Cutting a 12-site piece of the triangular lattice into fragments: lower bounds in the Hubbard model

The sites, with one orbital each, lie on a triangular grid:

 1   2   3       4
   5   6   7   8   9
10  11  12

The 20 nearest-neighbour bonds are 1–2–3, 5–6–7–8–9, 10–11–12, 1–5, 2–5, 2–6, 3–6, 3–7, 4–8, 4–9, 5–10, 5–11, 6–11, 6–12 and 7–12. The Hamiltonian is H = −t Σ hᵢⱼ + Σ εᵢnᵢ + U Σ nᵢ↑nᵢ↓, where hᵢⱼ = Σσ (c†ᵢσ cⱼσ + h.c.) hops along a bond. Here t = −1 and U = 8, so energies are in units of |t|. The site energy εᵢ is −2 on site 8, and 0 elsewhere.

We bound E₀, the lowest energy of this finite lattice model with six electrons, using interacting pieces of at most four sites.

Bounds are rounded outwards (lower ones down, upper ones up, after a tiny safety margin that can shift even round values), unless marked “about”. Gaps and percentages come from the printed numbers.

From above, the best determinant found, with Sᶻ = 1, gives −10.361 and a Lanczos vector of spin 1 over 48,400 determinants gives E₀ ≤ −10.532, with a hopping energy of −9.27. For a lower bound, put xᵢ = nᵢ − 1 and qᵢ = xᵢ²/2. Since Σxᵢ = −6, the on-site terms equal 8Σqᵢ − 2x₈ − 26, and any multiple μ(Σxᵢ + 6) can be subtracted. If H is cut into pieces, E₀ is at least the sum of their lowest eigenvalues, each taken over all electron numbers N and spins S (Anderson's bound).

Start with the triangles with linking pieces. A linking piece is a bond that those rings miss, with its neighbours if that makes at most six. Each term is shared equally among those of the 10 pieces that contain it. Here μ = −5.4, which leaves a constant of 6.4. Like pieces share a row.

piece | how many | N, S | energy ≥
h₁₂ + h₁₅ + 0.5h₂₅ + 8q₁ + (8/3)q₂ + 2q₅ + 5.4x₁ + 1.8x₂ + 1.35x₅ | 2 | 2, 1 | −2.591
h₂₃ + 0.5(h₂₆ + h₃₆) + (8/3)q₂ + 4q₃ + (4/3)q₆ + 1.8x₂ + 2.7x₃ + 0.9x₆ | 4 | 2, 1 | −1.891
0.5(h₂₅ + h₂₆ + h₅₆) + (8/3)q₂ + 2q₅ + (4/3)q₆ + 1.8x₂ + 1.35x₅ + 0.9x₆ | 2 | 2, 1 | −1.357
h₄₈ + h₄₉ + h₈₉ + 8(q₄ + q₉) + 4q₈ + 5.4(x₄ + x₉) + 1.7x₈ | 1 | 1, 1/2 | −3.406
h₇₈ + (8/3)q₇ + 4q₈ + 1.8x₇ + 1.7x₈ | 1 | 1, 1/2 | −1.155

So E₀ ≥ 6.4 − 2×2.591 − 4×1.891 − 2×1.357 − 3.406 − 1.155 = −13.621. The pieces' ground states disagree: ⟨h₂₅⟩ is −0.71 in {2, 5, 6} but −0.41 in {1, 2, 5} (the symmetry-averaged trial state has −0.19), and ⟨q₇⟩ is 0.190 in {3, 6, 7} but 0.339 in {7, 8} (the trial state has 0.320). Moving a little of a term to the piece where it contributes the higher energy raises the sum.

The next table tunes the shares, then adds a free-electron piece that spans the whole graph (its minimum is −Σ|one-electron levels|), and then lets overlapping pieces trade terms Sᵢ·Sⱼ, xᵢxⱼ and longer hops that cancel in the sum. Each entry has its own tuned μ.

pieces | how many | sites in each | equal | tuned | free piece | trades | gap/hopping energy | seconds
bonds | 20 | 2 | −21.49 | −21.06 | −12.45 | −12.45 | 21% | 1.9
connected triples | 38 | 3 | −17.60 | −12.89 | −12.30 | −11.93 | 15% | 6.9
triangles with linking pieces | 10 | 2–3 | −13.57 | −12.98 | −12.37 | −12.36 | 20% | 1.3
connected sets of four | 70 | 4 | −16.59 | −11.65 | −11.63 | −11.40 | 9.4% | 35
fused triangles (joined in pairs where they share a bond) with linking pieces | 10 | 2–4 | −13.56 | −11.89 | −11.85 | −11.77 | 13% | 1.4

For the connected sets of four, the three steps remove 82%, 0.3% and 4% of the equal shares' gap. Without the free piece, the tuned bonds do worse than simply dropping U, which gives about −13.65.

Here is a whole certificate on the fused triangles with linking pieces, with the shares from the column “tuned” rounded. Here μ = −5, which leaves a constant of 4. Copies are images under the symmetries of H. A piece's slack is its mean in the symmetry-averaged trial state less its bound.

piece | copies | N, S | energy ≥ | slack
h₁₂ + h₁₅ + 0.81h₂₅ + 0.31h₂₆ + 0.37h₅₆ + 8q₁ + 1.13q₂ + 2.46q₅ + 2.81q₆ + 5x₁ + 1.31x₂ + 1.75x₅ + 1.32x₆ | 2 | 3, 1/2 | −2.845 | 0.131
0.23h₂₃ + 0.19h₂₅ + 0.26h₂₆ + 0.15h₃₆ + 0.13h₅₆ + 1.75q₂ + 1.42q₃ + 1.52q₅ + 0.56q₆ + 1.05x₂ + 0.77x₃ + 0.74x₅ + 0.45x₆ | 2 | 3, 1/2 | −0.659 | 0.100
0.77h₂₃ + 0.43h₂₆ + 0.75h₃₆ + 0.79h₃₇ + 0.41h₆₇ + 5.09q₂ + 5.21q₃ + 0.62q₆ + 1.75q₇ + 2.63x₂ + 3.46x₃ + 0.67x₆ + 1.19x₇ | 2 | 2, 0 | −2.399 | 0.204
0.03(q₂ + q₁₁) + 0.04(q₅ + q₆) + 0.01(x₂ + x₁₁) + 0.02(x₅ + x₆) | 1 | tie, 2 to 4 electrons | −0.001 | 0.007
0.1(h₃₆ + h₆,₁₂) + 0.21(h₃₇ + h₇,₁₂) + 0.18h₆₇ + 1.37(q₃ + q₁₂) − 0.02q₆ + 0.36q₇ + 0.77(x₃ + x₁₂) + 0.1x₆ + 0.5x₇ | 1 | 2, 0 | −0.721 | 0.060
h₄₈ + h₄₉ + h₈₉ + 8(q₄ + q₉) + 1.27q₈ + 5(x₄ + x₉) + 0.65x₈ | 1 | 1, 1/2 or 2, 1 | −2.736 | 0.107
h₇₈ + 4.14q₇ + 6.73q₈ + 2.12x₇ + 2.35x₈ | 1 | 2, 0 | −0.658 | 0.346

So E₀ ≥ 4 − 2×2.845 − 2×0.659 − 2×2.399 − 0.001 − 0.721 − 2.736 − 0.658 = −11.922. The slacks of all copies add up to 1.390, which is this certificate's gap, and 29% of that lies in the piece on {2, 3, 6, 7} and its image. The best entry in the table of all the cuts gives −11.40 ≤ E₀ ≤ −10.532.